Three polarized electrons on a sphere around a monopole

Three polarized electrons move on a continuous sphere of radius R = 8 bohr, pierced evenly by seven flux quanta (all Landau levels, no Zeeman term). In units of R and ħ²/mR², and with kinetic momenta π, H = Σ½πᵢ² + ΣV over three pairs, with V = 8/r along the chord r. E is the lowest level with L = 7/2.

Bounds are rounded outwards (lower ones down, upper ones up). Gaps come from the printed numbers.

Shells l = 7/2, 9/2, 11/2, 13/2, … have energies 1.75, 6.25, 11.75, 18.25, … This symmetry first occurs in the configuration (7/2)³, and has 1, 3, 4, 3, 1, 7, 2, … multiplets at kinetic energies 5.25, 9.75, 14.25, 15.25, 18.75, 19.75, 21.75, … So r ≤ 2 gives E ≥ 5.25 + 3 × 4 = 17.25.

In Legendre polynomials 1/r = ΣPₖ and r = 4/3 − (4/5)P₁ − (4/21)P₂ − (4/45)P₃ − (4/77)P₄ − … By exchange symmetry and angular momentum J, that state and the first of some other symmetries have these numbers of pairs.
pair | J | ⟨1/r⟩ = ⟨P₀⟩ + ⟨P₁⟩ + … | ⟨r⟩ | L = 7/2 | L = 5/2 | L = 9/2 | L = 3/2
(7/2)², antisymmetric | 0 | 1 − 7/9 + 7/15 − 7/33 + 7/99 + … = 8/15 | 32/17 | 3/4 | 0 | 0 | 0
(7/2)², antisymmetric | 2 | 1 − 17/27 + 49/225 − 1/99 − 7/297 + … ≈ 0.562176 | 1.79741 | 5/12 | 11/6 | 13/42 | 9/14
(7/2)², antisymmetric | 4 | 1 − 23/81 − 7/45 + 101/1089 + 7/891 + … ≈ 0.653032 | 1.58174 | 3/4 | 2/11 | 150/77 | 33/14
(7/2)², antisymmetric | 6 | 1 + 7/27 − 7/45 − 119/1089 − 7/297 + … ≈ 0.968784 | 1.16656 | 13/12 | 65/66 | 49/66 | 0
For L = 7/2, first order is 5.25 + 8 × (0.40000 + 0.23424 + 0.48977 + 1.04952), so E ≤ 22.639. Bazley's V ≥ Π(ΠV⁻¹Π)⁻¹Π, with Π projecting on this configuration, puts 1/⟨r⟩ for ⟨1/r⟩, giving 5.25 + 8 × (0.39844 + 0.23182 + 0.47416 + 0.92866) ≈ 21.515, but the untouched levels start at 9.75, so only that much is proved.

Projecting V + c on all products under a kinetic cut leaves the others above cut − 3c. For example 1/(V + 10.1) ≈ 0.0597 − 0.0172P₁ − 0.00975P₂ − 0.00624P₃ − … Against Rayleigh–Ritz there, relative to the Coulomb shift 16.4:
cut | multiplets | c | lower | upper | gap | time
14.25 | 4 | 0 | 14.250 | 21.863 | 46% | 30 ms
19.75 | 12 | 0 | 19.750 | 21.689 | 12% | 40 ms
26.25 | 29 | 1.5 | 21.6645 | 21.6712 | 0.041% | 0.11 s
37.75 | 65 | 5.3 | 21.6665 | 21.6696 | 0.019% | 0.56 s
52.25 | 132 | 10.1 | 21.6674 | 21.6688 | 0.0085% | 1.9 s
At the last cut c = 0 would give 21.6667. Altogether 21.6674 ≤ E ≤ 21.6688. In the trial state's main configurations, the projected (and trial) state has weight 0.880 (0.879) in (7/2)³, 0.104 (0.104) in (7/2)²(9/2), 0.013 (0.013) in (7/2)(9/2)² and 0.002 (0.002) in (7/2)²(11/2), and its pairs average P₁ ≈ −0.334 (−0.334), P₂ ≈ −0.005 (−0.005) and P₃ ≈ −0.029 (−0.029).

The same method encloses those other symmetries' lowest levels.
symmetry | first in | first order | lowest level | against E
L = 5/2 | (7/2)³ | 5.25 + 8 × (1.03066 + 0.11873 + 0.95411) ≈ 22.078 | [21.2059, 21.2076] | 0.4598 to 0.4629 below
L = 9/2 | (7/2)³ | 5.25 + 8 × (0.17401 + 1.27214 + 0.71925) ≈ 22.573 | [21.6364, 21.6377] | 0.0297 to 0.0324 below
L = 3/2 | (7/2)³ | 5.25 + 8 × (0.36140 + 1.53929) ≈ 20.456 | [20.30830, 20.30862] | 1.35878 to 1.36050 below